Magnetization steps of spins 1/2 on a sawtooth ring of 8 triangles

All 16 sites have spin s = 1/2. H = Σ J Sᵢ·Sⱼ over 24 bonds:
J = 2 on 1–3, 1–15, 3–5, 5–7, 7–9, 9–11, 11–13, 13–15
J = 1 on 1–2, 1–16, 2–3, 3–4, 4–5, 5–6, 6–7, 7–8, 8–9, 9–10, 10–11, 11–12, 12–13, 13–14, 14–15, 15–16
Bound the lowest energy E(S) of each total spin. With M the total Sᶻ, which M are provably the ground state's in H − hM?

Bounds on E(S) are rounded outwards (lower ones down, upper ones up). Gaps, steps and percentages come from the printed numbers.

The polarized state has E(8) = 16×0.25 + 8×0.5 = 8. A magnon Σ uᵢS⁻ᵢ lowers this by ε if εuᵢ = Σⱼ J sⱼ(uᵢ − uⱼ). Here Σⱼ J sⱼ is 3 on {1,3,5,7,9,11,13,15} and 1 on {2,4,6,8,10,12,14,16}, which leads to ε(ε − 1)(ε − 2)(ε − 5)(ε² − 4ε + 5/2)²(ε⁴ − 8ε³ + 19ε² − 15ε + 25/8)² = 0. The largest ε is 5. Magnons are bosons whose hard cores and SᶻSᶻ repulsion (J > 0) only raise the energy, so E(8 − k) ≥ 8 − 5k, and ε is the saturation field. A mode with this ε has u = 1 on {1,5,9,13} and −1 on {3,7,11,15}, and 0 elsewhere.

For S = 5, split H − 3M into solvable pieces and their symmetry images, whose minima add up to a lower bound. S(A) sums the spins on the sites A, and a ⊗ b → c gives the sizes of two spins and of their sum. M′ is a piece's own M:
  0.5 S₁·S(3,15) is least at 1/2 ⊗ 1 → 1/2: 0.5×(−1) = −0.5 [8 images]
  0.5 S(1,2,3)² − 1.5M′ is least at spin 1/2: 0.5×0.75 − 1.5×(1/2) = −0.375 [8 images]
Bonds in several pieces get their full J: 1 + 2×0.5 = 2 on 1–3 (and bonds equivalent by symmetry). The pieces' fields total 2×1.5 = 3 on 1, 3, 5, 7, 9, 11, 13, 15; 1.5 on 2, 4, 6, 8, 10, 12, 14, 16. The field missing on single spins costs at most 8×1.5×(1/2) = 6. Subtract the squares' s(s+1) terms, 9. The sum is −8×0.5 − 8×0.375 − 6 − 9 = −22, so at M = S, E(S) ≥ −22 + 3S.

A moment bound minimizes ⟨H⟩ requiring only ⟨O†O⟩ ≥ 0 for spin polynomials O of a given degree (at degree 3, scalars and vectors on connected sites), and that S² acts as S(S+1) in the moments used. From degree 2 it also uses two facts about a sector's lowest state: ⟨[H, Sᵢ·Sⱼ×Sₖ]⟩ = 0, and ⟨[O, [H, O]]⟩ ≥ 0 for O = Σ c Sᵢ·Sⱼ. At S = 5 the sizes are 12 (<0.1 s), 394 (1 s) and 882 (2 s) moments. Certified bounds on E(S), with the pieces retuned for each S:
S | multiplets | magnons ≥ | pieces ≥ | degree 1 ≥ | degree 2 ≥ | degree 3 ≥ | trial ≤
7 | 15 | 3.000 | 3.000 | −10.885 | 2.999 | 2.999 | 3.000
6 | 104 | −2.000 | −2.000 | −12.675 | −1.743 | −1.629 | −1.623
5 | 440 | −7.000 | −7.000 | −13.461 | −5.454 | −5.359 | −5.339
4 | 1260 | −12.000 | −10.000 | −13.501 | −7.635 | −7.560 | −7.529
3 | 2548 | −17.000 | −10.000 | −13.501 | −8.240 | −8.020 | −7.844
2 | 3640 | −22.000 | −10.000 | −13.501 | −8.355 | −8.097 | −7.923
1 | 3432 | −27.000 | −10.000 | −13.501 | −8.379 | −8.118 | −7.968
0 | 1430 | −32.000 | −10.000 | −13.501 | −8.376 | −8.123 | −7.992

Relative to the spectrum's width, about 8 + 7.992 = 15.992, the worst gaps to the trial energies are 150% for magnons (at S = 0), 15% for pieces (at S = 4), 87% for degree 1 (at S = 7), 2.7% for degree 2 (at S = 2) and 1.1% for degree 3 (at S = 3).

M = S is lowest wherever its trial energy − hS is below the lower bound − hS′ of every other spin S′. That proves these steps below saturation:
  M = 3 between h = −7.844 + 8.097 = 0.253 and −7.56 + 7.844 = 0.284
  M = 4 between h = −7.529 + 8.02 = 0.491 and −5.359 + 7.529 = 2.17
  M = 5 between h = −5.339 + 7.56 = 2.221 and −1.629 + 5.339 = 3.71
  M = 6 between h = −1.623 + 5.359 = 3.736 and 3 + 1.623 = 4.623
  M = 7 between h = 3 + 1.629 = 4.629 and 8 − 3 = 5
The widest of these, at 1/2 of the full M, spans 34% of the saturation field. The table leaves M = 0, 1 and 2 undecided.